Sums of squares for a spin-½ chain with XXZ, ZXX, XZ, ZX and Z terms

Each site n ∈ ℤ has a spin ½, with Pauli matrices Xₙ, Yₙ, Zₙ, and

H = Σₙ [−XₙXₙ₊₁Zₙ₊₂ − ZₙXₙ₊₁Xₙ₊₂ + 1.5 (XₙZₙ₊₁ + ZₙXₙ₊₁) − 1.5 Zₙ].

Bound the ground-state energy per site, e, by writing H as a constant plus squares.

Bounds are rounded outwards (lower ones down, upper ones up). Gaps come from the printed numbers.

Term by term, e ≥ −6.5. Anticommuting terms do better, with a term shared among its translates where that helps: (−X₁X₂Z₃ + 1.5X₁Z₂ − 1.5Z₁)² = 5.5 and (−Z₁X₂X₃ + 0.75Z₂X₃ + 0.75Z₃X₄)² = 2.125, so e ≥ −√5.5 − √2.125 ≥ −3.803.

A square A†A has a nonnegative mean, and a Pauli string's lies in [−1, 1]. Write ≃ for equality once summed over translates.
A = 10 + X₂ − 4Z₂ + 3X₁Z₂ + 5X₂Z₃ − 5X₂X₃Z₄ has A†A = 176 − 24X₁ + 20X₂ − 80Z₂ + 10Z₃ + 60X₁Z₂ + 100X₂Z₃ − 10X₃Z₄ − 100X₂X₃Z₄ ≃ 176 − 4X₁ − 70Z₁ + 150X₁Z₂ − 100X₁X₂Z₃.
B = 10 + X₃ − 4Z₃ + 5Z₂X₃ + 3Z₃X₄ − 5Z₁X₂X₃ has B†B = 176 + 10Z₂ + 20X₃ − 80Z₃ − 24X₄ − 10Z₁X₂ + 100Z₂X₃ + 60Z₃X₄ − 100Z₁X₂X₃ ≃ 176 − 4X₁ − 70Z₁ + 150Z₁X₂ − 100Z₁X₂X₃.
The summand of H is then ≃ 0.01 A†A + 0.01 B†B − 3.52 + 0.08 X₁ − 0.1 Z₁, so e ≥ −3.52 − 0.08 − 0.1 = −3.7.

Matrix-product states of bond dimension χ give e ≤ −3.4661 (χ = 2), −3.47247 (χ = 4) and −3.47258 (χ = 8 to 32). From its unrounded means, the best has ⟨A†A⟩ = 8.3 and ⟨B†B⟩ = 8.3. With their weights these contribute 0.083 + 0.083 = 0.166 to its excess of about 0.227 over −3.7, and the leftover strings the rest. The best product state found has −3.27372, which puts the correlation energy at about 0.19886. Gaps to −3.47258 below are fractions of that.

A semidefinite program finds the best squares built from all strings, of limited length, in a window of sites, with leftover terms of H bounded by their size:

most factors | most sites spanned | window | strings | e ≥ | gap | time
1 | 1 | 4 | 13 | −5.283 | 910% | 0.02 s
1 | 1 | 12 | 37 | −5.278 | 908% | 0.04 s
2 | 2 | 4 | 40 | −3.514 | 21% | 0.04 s
2 | 2 | 10 | 112 | −3.4824 | 4.9% | 0.4 s
2 | 3 | 6 | 100 | −3.4751 | 1.3% | 0.3 s
3 | 3 | 4 | 112 | −3.485 | 6.2% | 0.2 s
3 | 3 | 6 | 208 | −3.4745 | 0.97% | 3 s
2 | 3 | 10 | 184 | −3.47316 | 0.29% | 3 s

So −3.47316 ≤ e ≤ −3.47258. The lower bound comes from the row (2, 3, 10), by a separate certificate that is not printed. The row (2, 3, 6) falls from −3.4751 to −3.4758 when the squares may not use Xₙ anywhere, −3.4758 without Yₙ, −3.4758 without Zₙ, −3.4756 without XₙXₙ₊₁, −3.4755 without YₙXₙ₊₁, −3.4755 without XₙYₙ₊₁, −3.4754 without ZₙXₙ₊₁ and −3.4754 without XₙZₙ₊₁. Other strings, which it uses no more than these, were not tested.

uncertified mean | best row's optimum | trial state
XₙXₙ₊₁Zₙ₊₂ | 0.382 | 0.381
ZₙXₙ₊₁Xₙ₊₂ | 0.382 | 0.381
XₙZₙ₊₁ | −0.583 | −0.583
ZₙXₙ₊₁ | −0.583 | −0.583
Zₙ | 0.640 | 0.641
Xₙ | −0.683 | −0.684